3-state Potts model on the trellis lattice, with J₁, J₂, J₂′ and J₃

The infinite trellis lattice has sites (0,0), (0,1), repeated with periods (2,0) and (1,2), with metric R² = x² + 3y². Each site has one of 3 colours s, and H = Σ J δ(sᵢ, sⱼ), counting each pair once, with couplings labelled by symmetry class.

class | R² | example | pairs per site
1 | 3 | (0,0) to (0,1) | 1/2
2 | 4 | (1,−1) to (0,0) | 1
2′ | 4 | (0,0) to (2,0) | 1
3 | 7 | (0,0) to (2,1) | 1

Bound the ground-state energy per site, E₀, for (J₁, J₂, J₂′, J₃) = (6, −1, 4, 4), (10, 3, 9, 10), (3, 2, 2, 3) and (12, 9, 1, −3).

With spatial averages P = ⟨δ(sᵢ, sⱼ)⟩, the energy per site is E = (1/2)J₁P₁ + J₂P₂ + J₂′P₂′ + J₃P₃. An inequality that holds in every state of a small cluster can be averaged over all the cluster's symmetry images. That makes it a linear constraint on these moments in any configuration, periodic or not. Below, a, b, c, … are the values on a cluster's sites, in order, and brackets give the classes of their pairs. Each step adds a constraint that the last optimum violates, and minimizes E again. The steps were picked from a wider search, with the final certificate known.

For (6, −1, 4, 4), E = 3P₁ − P₂ + 4P₂′ + 4P₃. Term by term, E ≥ −1 at the moments (P₁, P₂, P₂′, P₃) = (0, 1, 0, 0).
On the equilateral triangle a (1,−1), b (0,0), c (2,0) [ab, ac in class 2; bc in 2′], weights −1, 1, 1 give ⟨Σ N²⟩ = 3 − 4P₂ + 2P₂′ ≥ 1, or L₁ = 1 − 2P₂ + P₂′ ≥ 0. Here N is the total weight of the sites of one colour, and 3 integers with a given sum have the least Σ N² when as equal as possible. It was −1 at the last optimum; now linear programming gives E ≥ −1/2 at (0, 1/2, 0, 0).
On the rectangle a (0,0), b (2,0), c (0,1), d (2,1) [ac, bd in 1; ab, cd in 2′; ad, bc in 3], unit weights give ⟨Σ N²⟩ = 4 + 4P₁ + 4P₂′ + 4P₃ ≥ 4+1+1, or L₂ = −1 + 2P₁ + 2P₂′ + 2P₃ ≥ 0. It was −1; now E ≥ 1 at (1/2, 1/2, 0, 0).
The certificate is E − 1 = (1/2)L₁ + (3/2)L₂ + (1/2)P₂′ + P₃, in which no term is negative. From above, a search of periodic cells suggests colour 1 at (0,0), (1,3); colour 2 at (0,1), (1,2); otherwise colour 3, with periods (4,0), (2,4) (8-site cell). Per cell 2 of 4, 4 of 8, 0 of 8 and 0 of 8 pairs are alike, which matches the optimum, so E₀ = 1.
Relative to the ordering energy (a uniformly random configuration’s energy minus this one’s), 10/3 − 1 = 7/3, the gap went 86%, 64%, 0, and dropping one constraint reopens it to 21% (L₁) or 64% (L₂). For general couplings the multipliers are −J₂/2 on L₁, J₁/4 on L₂, (J₂ + 2J₂′ − J₁)/2 on P₂′ and (2J₃ − J₁)/2 on P₃. Varying J₂′ alone, the proof holds for J₂′ ≥ 7/2. Below 7/2 the structure is beaten by colour 1 at (0,0), (1,3); colour 2 at (1,−1), (2,0); otherwise colour 3, with periods (4,0), (2,4) (8-site cell), with moments (0, 3/4, 1/2, 0).

For (10, 3, 9, 10), E = 5P₁ + 3P₂ + 9P₂′ + 10P₃. With L₁ and L₂, E ≥ 5/2 at (1/2, 0, 0, 0).
On a (0,0), b (0,1), c (2,1), d (−1,2), e (1,2), with [ab] for δ(a, b), add these lines, whose means follow the arrows:
  [ab] → P₁
  2([be] + [ce]) + [bd] → 5P₂
  2[bc] + [de] → 3P₂′
  2[ac] → 2P₃
  [ae] − [ad] → 0, in a further class 5, with R² = 13
Over 3⁵ states the least sum is 1, so L₃ = −1 + P₁ + 5P₂ + 3P₂′ + 2P₃ ≥ 0. It was −1/2; now E ≥ 14/5 at (1/2, 1/10, 0, 0).
On a (−2,0), b (0,0), c (2,0), d (−2,1), e (0,1), f (2,1), g (−1,2), k (1,2), add:
  [ad] + [be] + [cf] → 3P₁
  2([eg] + [ek]) + [dg] + [fk] → 6P₂
  3[gk] + 2([ab] + [bc] + [de] + [ef]) → 11P₂′
  2([ae] + [bd] + [bf] + [ce]) → 8P₃
  [ag] + [ck] − ([bg] + [bk]) → 0, in class 5
Over 3⁸ states the least sum is 3, so L₄ = −3 + 3P₁ + 6P₂ + 11P₂′ + 8P₃ ≥ 0. It was −9/10; now E ≥ 13/4 at (19/56, 1/28, 9/56, 0).
The certificate is E − 13/4 = (7/4)L₂ + (1/2)L₄ + (5/2)P₃. Take colour 1 where 2x − y ≡ 3 mod 8; colour 2 for 4; otherwise colour 3 (4-site cell). Per cell 1 of 2, 1 of 4, 0 of 4 and 0 of 4 pairs are alike, and the moments are (1/2, 1/4, 0, 0), so E₀ = 13/4.
Relative to the ordering energy, 9 − 13/4 = 23/4, the gap went 13%, 7.8%, 0, and dropping one constraint reopens it to 30% (L₂) or 7.8% (L₄). The simpler choice of colour 1 where y ≡ 1 mod 2; otherwise colour 2 (2-site cell) has moments (0, 0, 1, 0), so the certificate's nonzero terms are L₂ = 1 and L₄ = 8, and it lies (7/4)·1 + (1/2)·8 = 23/4 above the lower bound.

For (3, 2, 2, 3), E = (3/2)P₁ + 2P₂ + 2P₂′ + 3P₃. With L₁ to L₄, E ≥ 7/8 at (1/4, 0, 1/4, 0).
On the sites of L₄, add:
  2([ad] + [be] + [cf]) → 6P₁
  2([dg] + [eg] + [ek] + [fk]) → 8P₂
  2([de] + [ef] + [gk]) + [ab] + [bc] → 8P₂′
  2([ae] + [bd] + [bf] + [ce]) → 8P₃
  [ag] + [ck] − ([bg] + [bk]) → 0, in class 5
Over 3⁸ states the least sum is 4, so L₅ = −2 + 3P₁ + 4P₂ + 4P₂′ + 4P₃ ≥ 0. It was −1/4; now E ≥ 1 at (0, 0, 1/2, 0).
The certificate is E − 1 = (1/2)L₅ + P₃. Take colour 1 where 2x − y ≡ 3 mod 8; colour 2 for 7; otherwise colour 3 (4-site cell). Per cell 0 of 2, 0 of 4, 2 of 4 and 0 of 4 pairs are alike, which matches the optimum, so E₀ = 1.
Relative to the ordering energy, 17/6 − 1 = 11/6, the gap went 6.8%, 0, and dropping one constraint reopens it to 6.8% (L₅). For general couplings the multipliers are (2J₁ − 3J₂′)/2 on L₂, (2J₂′ − J₁)/2 on L₅, 2J₁ + J₂ − 4J₂′ on P₂ and J₃ − J₂′ on P₃. Varying J₂′ alone, the proof holds for 3/2 ≤ J₂′ ≤ 2.

For (12, 9, 1, −3), E = 6P₁ + 9P₂ + P₂′ − 3P₃. With L₁ to L₅, E ≥ −3 at (0, 0, 0, 1).
On (0,0), (2,1), (1,2) [bc in 2; ab in 3; ac in 5], weights −1, 1, 1 give ⟨Σ N²⟩ = 3 + 2P₂ − 2P₃ − 2P₅ ≥ 1, or 1 + P₂ − P₃ − P₅ ≥ 0. On a (0,0), b (0,1), c (−1,2), d (1,2) [ab in 1; bc, bd in 2; cd in 2′; ac, ad in 5], unit weights give ⟨Σ N²⟩ = 4 + 2P₁ + 4P₂ + 2P₂′ + 4P₅ ≥ 4+1+1, or −1 + P₁ + 2P₂ + P₂′ + 2P₅ ≥ 0. Adding these two with weights 2 and 1 cancels P₅ and leaves L₆ = 1 + P₁ + 4P₂ + P₂′ − 2P₃ ≥ 0. It was −1; now E ≥ −2 at (0, 0, 1, 1).
On (0,0), (2,0), (0,1) [ac in 1; ab in 2′; bc in 3], weights 1, −1, 1 give ⟨Σ N²⟩ = 3 + 2P₁ − 2P₂′ − 2P₃ ≥ 1, or L₇ = 1 + P₁ − P₂′ − P₃ ≥ 0. It was −1; now E ≥ −5/3 at (0, 0, 1/3, 2/3).
The certificate is E + 5/3 = (4/3)L₆ + (1/3)L₇ + (13/3)P₁ + (11/3)P₂. Take colour 1 at (0,−3), (0,0), (4,0), (2,1), (−1,2), (1,3); colour 2 at (1,−2), (−1,−1), (2,0), (0,1), (4,1), (0,4); otherwise colour 3, with periods (6,0), (3,6) (18-site cell). Per cell 0 of 9, 0 of 18, 6 of 18 and 12 of 18 pairs are alike, which matches the optimum, so E₀ = −5/3.
Relative to the ordering energy, 13/3 + 5/3 = 6, the gap went 22%, 5.6%, 0, and dropping one constraint reopens it to 22% (L₆) or 5.6% (L₇). As P₃ = 2/3 − (1/3)L₆ − (1/3)L₇ + (2/3)P₁ + (4/3)P₂, any configuration within ε of E₀ has 2/3 − ε ≤ P₃ ≤ 2/3 + (4/11)ε.

The searches whose results were kept took 0.3 s.